Using the spin of an open shell in a 2-RDM bound: 5 electrons in 7 orbitals of MnClN

MnClN, linear at the metal. It lies along z. Bond lengths in Å: Mn–N 1.58. We keep 5 electrons in 7 localized ROHF/def2-SVP orbitals of the quartet, and freeze the other 44. Filled in the mean field: 1 = σ(Mn–N). Half filled: 2 = dxy(Mn), 3 = dx²−y²(Mn), 4 = dxz(Mn). Empty: 5 = σ*(Mn–N), 6 = outer hybrid(Mn), 7 = outer dx²−y²(Mn). Outer orbitals lie beyond the valence shells.

H = Σ h_pq E_pq + ½ Σ (pq|rs)(E_pq E_rs − δ_qr E_ps), where E_pq = a_p†a_q + b_p†b_q, and a and b annihilate up and down electrons. Our bounds are for this finite model, defined by these rounded integrals, with h_pq = h_qp, (pq|rs) = (qp|rs) = (rs|pq) and all others zero. Repulsion integrals under 10 were replaced by their mean field. All energies are in millihartree.
h11 = −3376, h22 = −3638, h33 = −3629, h44 = −3489, h55 = −1976, h66 = −1471, h77 = −1478, h13 = −48, h15 = −594, h17 = 280, h35 = 98, h37 = 585, h46 = 652, h57 = 97
(11|11) = 710, (11|22) = 704, (11|33) = 701, (11|44) = 705, (11|55) = 487, (11|66) = 456, (11|77) = 500, (22|22) = 882, (22|33) = 840, (22|44) = 780, (22|55) = 412, (22|66) = 500, (22|77) = 561, (33|33) = 876, (33|44) = 782, (33|55) = 414, (33|66) = 501, (33|77) = 571, (44|44) = 813, (44|55) = 440, (44|66) = 508, (44|77) = 523, (55|55) = 644, (55|66) = 304, (55|77) = 334, (66|66) = 429, (66|77) = 401, (77|77) = 469
(12|12) = 29, (13|13) = 30, (14|14) = 22, (15|15) = 129, (17|17) = 28, (23|23) = 19, (24|24) = 32, (26|26) = 10, (34|34) = 31, (35|35) = 10, (36|36) = 11, (37|37) = 93, (46|46) = 94, (47|47) = 11, (67|67) = 25
(11|13) = 10, (11|15) = 118, (11|17) = −66, (11|35) = −15, (11|37) = −130, (11|46) = −151, (11|57) = −27, (22|13) = 21, (22|15) = 168, (22|17) = −75, (22|35) = −28, (22|37) = −177, (22|46) = −180, (22|57) = −25, (33|13) = 17, (33|15) = 166, (33|17) = −74, (33|35) = −32, (33|37) = −186, (33|46) = −180, (33|57) = −25, (44|15) = 155, (44|17) = −71, (44|35) = −31, (44|37) = −160, (44|46) = −191, (44|57) = −29, (55|13) = −10, (55|15) = −89, (55|17) = −22, (55|35) = 15, (55|37) = −44, (55|46) = −59, (66|15) = 85, (66|17) = −29, (66|35) = −18, (66|37) = −59, (66|46) = −62, (66|57) = −13, (77|13) = 23, (77|15) = 93, (77|17) = −28, (77|35) = −10, (77|37) = −71, (77|46) = −80
(12|25) = 13, (13|15) = 10, (13|35) = 11, (13|37) = −11, (14|34) = 10, (15|17) = −28, (15|35) = −19, (15|37) = −52, (15|46) = −58, (15|57) = −10, (17|37) = 38, (17|46) = 32, (17|57) = 11, (34|47) = −10, (34|67) = 15, (36|47) = 10, (37|46) = 74, (37|57) = 12, (46|57) = 11

How cheaply can we narrow the window on the energy E of the lowest quartet, and how much comes from its spin alone? The variational 2-RDM (two-electron reduced density matrix) lower bound, or bootstrap, is a semidefinite program. Its unknowns are the one- and two-body moments (expectation values), and it minimizes ⟨H⟩ under conditions that the true state meets. The moments that it finds, the minimizer, need not be those of any state. They can be taken real, and averaged over spin rotations and the changes of orbitals' signs that leave H unchanged. For an open shell, averaging over rotations makes the program smaller but the bound weaker. We start with the sum rules ⟨N⟩ = 5, ⟨E_pq N⟩ = 5⟨E_pq⟩ and ⟨S²⟩ = 15/4, and with ⟨O†O⟩ ≥ 0 for every O that removes two electrons (the P condition), adds two (Q) or moves one (G). Our plan from the start is to take the state with Sz = S in place of the average over rotations. In the first step we compare that with some cheap conditions, and then we set a target for the gap. At each later step we try further conditions, going on to larger ones, up to a limit, if none gains much. We shortlist them by their results, and from that list keep the cheapest that meets the target, or else the cheapest that gains at least three quarters as much as the best.

For orbital 1, say, α1 = a1†a1, β1 = b1†b1, α1′ = 1 − α1, n1 = E11, m1 = 2 − n1, q1 = n1 − 1, S1 is its spin, and z1 and s1 project on zero and single occupation. A configuration lists the number of electrons in each orbital. The upper bound comes from a trial state, here the lowest quartet eigenvector, at −10371.265. Its main configurations, with their weights rounded down, are 2111000 95.4%, 1111100 2.0%, 0111200 1.8%, 1110110 0.23%, 1101101 0.13%, 0111101 0.06%. Numbers are computed in floating point unless they are called proved. Proved bounds are rounded outwards. Unproved energies and gains can be off by 1 in their last digit, as we round them so that they add up. Working uses the printed numbers, an expectation value given without working uses the unrounded moments, and a 0 may be a small number rounded.

Step 1. P, Q and G give −10377.359, which leaves a gap of 6.094. We show a few of the moments, rounded, in units of 10⁻⁴. We mostly pick ones that differ a lot from the trial state's, or that a test below depends on.
moment | meaning | trial state | minimizer
z1 | σ(Mn–N) empty | 197 | 317
m1q2 | holes in σ(Mn–N) times excess electrons in dxy(Mn) | 0 | −60
S1·S2 | spin correlation of σ(Mn–N) and dxy(Mn) | 48 | 122
S1·S3 | spin correlation of σ(Mn–N) and dx²−y²(Mn) | 48 | 111
E51 | an electron from σ(Mn–N) to σ*(Mn–N) | −1127 | −1234
E21² | a pair from σ(Mn–N) to dxy(Mn) | 0 | −104
E73E64 | electrons from dx²−y²(Mn) to outer dx²−y²(Mn) and from dxz(Mn) to outer hybrid(Mn) | −230 | −496
Against the trial state, the minimizer changes the terms of H that move no electrons by +7.75. Among the others, it saves most on moving two electrons from dx²−y²(Mn) and dxz(Mn) to outer hybrid(Mn) and outer dx²−y²(Mn) (−3.43), then an electron from σ(Mn–N) to σ*(Mn–N) (−2.92), then a pair from σ(Mn–N) to σ*(Mn–N) (−2.72).

In this step we search separately for inequalities that involve the total spin, and reserve up to two numbered tests for them, even if other kinds of test promise more. To find the other numbered tests, we scan thousands of simple inequalities at the minimizer, and pick a few that it breaks, favouring short ones with a large estimated gain.

(1) While σ(Mn–N) holds one electron, the other orbitals have spin 1 or 2, to make 3/2 in all. Then S1·S = ½(S² + S1² − (S − S1)²) is 5/4 or −¾. So S1·S ≤ (5/4) s1.
⟨S1·S⟩ = ⟨¾ s1 + S1·S2 + S1·S3 + S1·S4 + S1·S5 + S1·S6 + S1·S7⟩ = ¾(189) + 122 + 111 + 96 + (−85) + 0 + (−1) ≈ 385
⟨(5/4) s1 − S1·S⟩ = (5/4)(189) − 385 ≈ −149, which is impossible. The trial state gives 44. Mixing in 149/193 ≈ 77% of the trial state would repair it, so alone it can close at most that much of the gap.

(2) An orbital that is empty or doubly occupied acts as a spin ½ (Anderson's pseudospin), which adding a pair flips. W = ¼[(n1 − 1)(n2 − 1) − (E12² + E21²)] is a product of the pseudospins of σ(Mn–N) and dxy(Mn). It is ¼ or −¾ if neither is singly occupied, and otherwise 0. So W ≤ ¼(1 − s2).
⟨¼(1 − s2) − W⟩ = ⟨¼ − ¼ q2 − ¼ s2 + ¼ m1q2 + ½ E21²⟩ = 2500 − ¼(−2) − ¼(9934) + ¼(−60) + ½(−104) = −50, which is impossible. The trial state gives 0.

(3) The spin of dxy(Mn) can couple to σ(Mn–N) only while that holds one electron, and S1·S2 is −¾ in a singlet and ¼ in a triplet. So S1·S2 ≤ ¼ s1.
⟨¼ s1 − S1·S2⟩ = ¼(189) − 122 ≈ −75, which is impossible. The trial state gives 15.4. So alone it can close at most 75/90.4 ≈ 83% of the gap.

Erdahl's T2 condition is ⟨O†O + OO†⟩ ≥ 0 for any sum O of products of a creator followed by two annihilators. The three-body terms cancel. Braces limit O to some orbitals. Three sets in braces give the orbitals for each of O's three factors. Doublet or quartet limits O to that spin. We can ask that a few orbitals have a positive reduced density matrix, with only the electron numbers and spins that the other orbitals can complete. Its higher moments are new unknowns, shared with any other condition on those orbitals.
A condition's cost is its number of Lagrange multipliers: one for an equation or inequality, and r(r + 1)/2 for each spin block with r rows, which makes 3724 for P, Q and G. Its least eigenvalue is that of its matrix at the current minimizer, in the moments' units, with a row for each distinct product of operators. Its gain is the rise in the bound when we add it and solve again. A density matrix has a row for each allowed state. Higher moments are chosen to make the least eigenvalue as large as possible, even where kept conditions share them.
Instead of averaging over rotations, we can take the member |ψ⟩ of the multiplet with Sz = S. Its up and down moments are then separate unknowns, the sum rules say that N↑ − 4, N↓ − 1 and S₊ = Σ a_p†b_p annihilate it, and each block has one change in Sz instead of one spin.
To search for good orbitals for a type of condition, we estimate the gains of many choices, solve with up to three of the most promising, and list the best. Other candidates may just take the orbitals of a numbered test. In all we solve with 16 conditions, and list 11.
condition | cost | least eigenvalue | gain
(2) alone | 1 | – | 0.089
(3) alone | 1 | – | 0.230
(1) alone | 1 | – | 0.309
(1) for every choice of orbitals | 7 | – | 0.309
(2) for every choice of orbitals | 42 | – | 0.137
(3) for every choice of orbitals | 42 | – | 0.409
quartet T2 on {1,2,3,5} | 300 | −58 | 0.455
T2 on {1,2,3}†{1,2,5}{1,2,5} | 423 | −135 | 1.261
density matrix of {1,2,3,5} | 437 | −7.2 | 2.854
density matrices of {1,2,3,5} and {1,2,4,5} | 874 | −7.2 | 3.200
P, Q and G for Sz = S | 10675 | – | 5.881
Taking Sz = S gains most in this table, but we put a low cap on the others' cost. Adding all of T1 instead, as defined below, would gain 3.636 at a cost of 6958. As planned, we take Sz = S from now on, and the gap falls to 0.213. We set a target of 0.03.

Step 2. The unit is now 10⁻⁶.
moment | meaning | trial state | minimizer
m1 | holes in σ(Mn–N) | 64932 | 65519
α1 − β1 | spin density of σ(Mn–N) | 22022 | 22228
α2 − β2 | spin density of dxy(Mn) | 993932 | 993763
E31 | an electron from σ(Mn–N) to dx²−y²(Mn) | −1134 | −817
E73E64 | electrons from dx²−y²(Mn) to outer dx²−y²(Mn) and from dxz(Mn) to outer hybrid(Mn) | −22991 | −25051

T1 is like T2, but for products of three annihilators. The negative eigenvalues of the whole T1 matrix, over spin orbitals, add up to −2345 in those units, with most weight on products of the orbitals 145 (7%), 135 (6%), 137 (6%) and 115 (5%).

(4) This tests the amplitude for moving an electron from σ(Mn–N) to dx²−y²(Mn) with the T1 operators u = a3b3a7, v = a1b3a7 and w = a3b3a5, writing (u,v) for ⟨u†v + vu†⟩.
(u,u) = ⟨α3β3α7 + α3′β3′α7′⟩ = ⟨1 − α3 − β3 − α7 + α3β3 + α3α7 + β3α7⟩ = 582
(v,v) = ⟨α1β3α7 + α1′β3′α7′⟩ = ⟨α1′ − α1′β3 − α1′α7 + β3α7⟩ = 20080
(w,w) = ⟨α3β3α5 + α3′β3′α5′⟩ = ⟨1 − α3 − β3 − α5 + α3β3 + α3α5 + β3α5⟩ = 1721
(u,v) = ⟨−a3†a1 + a3†a1β3 + a3†a1α7⟩ = −3474
(u,w) = ⟨−a7†a5 + a7†a5α3 + a7†a5β3⟩ = −656
(v,w) = ⟨a3†a5†a7a1⟩ = 5016
For O = 4u + v − w, (O,O) = 16(582) + 20080 + 1721 + 8(−3474) − 8(−656) − 2(5016) = −1463, which is impossible. The trial state gives 566. So alone it can close at most 1463/2029 ≈ 72% of the gap.

Spin-resolved P, Q and G count only the part of O|ψ⟩ whose spin equals its Sz = M ≥ 0. With O′ = [S₊, O] and O″ = [S₊, O′], its squared norm is ⟨O†O⟩ − ⟨O′†O′⟩/(2M + 2) + ⟨O″†O″⟩/(2(2M + 2)(2M + 3)).
(5) O = a4a6 leads to M = ½, and has O′ = a6b4 + b6a4 and O″ = −2 b6b4.
⟨O†O⟩ = ⟨α4α6⟩ = 0
⟨O′†O′⟩ = ⟨β4α6 + α4β6 − 2 a4†b6†b4a6⟩ = 25 + 0 − 2(0) = 25
⟨O″†O″⟩ = ⟨4 β4β6⟩ = 4(0) = 0
So the part with that spin has a squared norm proportional to 24⟨O†O⟩ − 8⟨O′†O′⟩ + ⟨O″†O″⟩ = 24(0) − 8(25) + 0 = −200, which is impossible. The trial state gives 1.2.

We solve with 11 conditions, and list 9.
condition | cost | least eigenvalue | gain
(4) alone | 1 | – | 0.006
(5) alone | 1 | – | 0.003
T1 on {3}{1,3}{5,7} | 78 | −124 | 0.016
density matrix of {1,3,7} | 116 | – | 0.036
T1 on {5,7}{1,3,5}{1,3,7} | 526 | −201 | 0.048
T1 on {1,3,5,7} | 620 | −205 | 0.049
spin-resolved Q | 1687 | 0 | 0.000
spin-resolved P | 1687 | −25 | 0.013
spin-resolved G | 7301 | −37 | 0.014
We keep T1 on {5,7}{1,3,5}{1,3,7}, and the gap falls to 0.165.

Step 3.
moment | meaning | trial state | minimizer
m1 | holes in σ(Mn–N) | 64932 | 65444
m1n6 | holes in σ(Mn–N) times electrons in outer hybrid(Mn) | 2973 | 3082
n6n7 | electrons in outer hybrid(Mn) times electrons in outer dx²−y²(Mn) | 826 | 935
α1 − β1 | spin density of σ(Mn–N) | 22022 | 22211
α3 − β3 | spin density of dx²−y²(Mn) | 992722 | 992526

The negative eigenvalues of T1 add up to −970, led by 446 (8%), 145 (8%), 146 (6%) and 136 (6%). Those of T2 add up to −7209, led by 5†15 (7%), 1†15 (5%), 5†16 (3%) and 1†45 (3%).

(6) X = α4 + α6 − α7 takes integer values, so X(X − 1) ≥ 0.
⟨½X(X − 1)⟩ = ⟨α7 + α4α6 − α4α7 − α6α7⟩ = 2968 + 0 − 2211 − 811 = −54, which is impossible. The trial state gives 1.7.

(7) This tests a diagonal element of T1 on σ(Mn–N), dxz(Mn) and outer hybrid(Mn), with u = a1a4a6.
(u,u) = ⟨α1α4α6 + α1′α4′α6′⟩ = ⟨α1′ − α1′α4 − α1′α6 + α4α6⟩ = 21617 − 20363 − 1281 + 0 = −27, which is impossible. The trial state gives 0.3.

We solve with 19 conditions, and list 12. From a long list like this one we also drop some at random, but never the best of all.
condition | cost | least eigenvalue | gain
(7) alone | 1 | – | 0.011
(7) for every choice of orbitals | 35 | – | 0.013
T2 on {2,3,7}†{4}{6} | 102 | −59 | 0.012
density matrix of {4,6,7} | 116 | – | 0.009
T1 on {1,4,5,6} | 620 | −86 | 0.016
T1 on {1,3,5,7} | 620 | −15 | 0.001
spin-resolved Q | 1687 | 0 | 0.000
spin-resolved P | 1687 | −18 | 0.006
T1 on {1,3,4,5,6} | 2660 | −165 | 0.024
spin-resolved G | 7301 | −25 | 0.010
T1 on {1,3,4,5,6,7} | 8610 | −203 | 0.049
T2 on {1,3,5,7}†{4,6}{1,3,5,6,7} | 13988 | −249 | 0.120
The last addition has cut the gain of T1 on {1,3,5,7} from 0.049 to 0.001. We keep T2 on {1,3,5,7}†{4,6}{1,3,5,6,7}, and the gap falls to 0.045.

Step 4.
moment | meaning | trial state | minimizer
n5 | electrons in σ*(Mn–N) | 63976 | 64022
s3 | dx²−y²(Mn) singly occupied | 996903 | 996835
α1 − β1 | spin density of σ(Mn–N) | 22022 | 22086
α3 − β3 | spin density of dx²−y²(Mn) | 992722 | 992647
E73E64 | electrons from dx²−y²(Mn) to outer dx²−y²(Mn) and from dxz(Mn) to outer hybrid(Mn) | −22991 | −23432
Against the trial state, the minimizer changes the terms of H that move no electrons by +0.119. Among the others, it saves most on moving two electrons from dx²−y²(Mn) and dxz(Mn) to outer hybrid(Mn) and outer dx²−y²(Mn) (−0.057), then two electrons from σ(Mn–N) and dxz(Mn) to σ*(Mn–N) and outer hybrid(Mn) (−0.055), then two electrons from σ(Mn–N) and dx²−y²(Mn) to σ*(Mn–N) and outer dx²−y²(Mn) (−0.025).

The negative eigenvalues of T1 add up to −86, led by 446 (24%), 145 (8%), 347 (8%) and 115 (7%). Those of T2 add up to −722, led by 5†15 (7%), 6†46 (5%), 1†15 (3%) and 5†17 (3%).

(8) X = α4 + α5 + α6 − 1 takes integer values, so X(X − 1) ≥ 0.
⟨½X(X − 1)⟩ = ⟨1 − α4 − α5 − α6 + α4α5 + α4α6 + α5α6⟩ = 1000000 − 996431 − 26698 − 3428 + 25418 + 1 + 1135 = −3, which is impossible. The trial state gives 0.1.

We solve with 12 conditions, and list 10.
condition | cost | least eigenvalue | gain
(8) for every choice of orbitals | 35 | – | 0.001
density matrix of {2,4,6} | 116 | – | 0.001
density matrix of {4,5,6} | 116 | – | 0.001
spin-resolved P | 1687 | −3.4 | 0.000
spin-resolved Q | 1687 | 0 | 0.000
T1 on {1,4,7}{1,6,7}{1,3,4,5,6} | 4432 | −30 | 0.002
spin-resolved G | 7301 | −6.4 | 0.002
T1 on {1,3,4,5,6,7} | 8610 | −44 | 0.005
all of T1 | 23016 | −44 | 0.006
T2 on {1,3,5,6,7}†{1,3,5}{1,4,5,6,7} | 39950 | −20 | 0.006
We keep T1 on {1,3,4,5,6,7}, and the gap falls to 0.040.

In one more step we solve with 7 conditions, but the one that we would keep narrows the gap by only 2%. We stop without it.

T2′ extends T2 by letting each of its two squares add its own single annihilators, on any of the same orbitals, to O.
The bound falls short of the target. All three spin-resolved conditions, in place of our additions, would leave 0.186. Leaving out each addition in turn would lose 0.000, 0.076 and 0.005. For comparison, P, Q and G for Sz = S would leave 0.115 with all of T1 at a cost of 23016, or 0.000 with all of T2′ at a cost of 276276.

For the conditions that we kept, the Lagrange multipliers write H as a constant plus terms with nonnegative expectation values (a sum-of-squares certificate, too long to print). Rounding them and the trial state, checking in exact arithmetic and rounding the result outwards proves −10371.306 ≤ E ≤ −10371.265.
Evaluating the certificate in the trial state shows where the remaining gap is, rounded so as to add up: 0.004 in P, 0.027 in G, 0.007 in T2 on {1,3,5,7}†{4,6}{1,3,5,6,7} and 0.002 in T1 on {1,3,4,5,6,7}. The other conditions have under 0.001 each.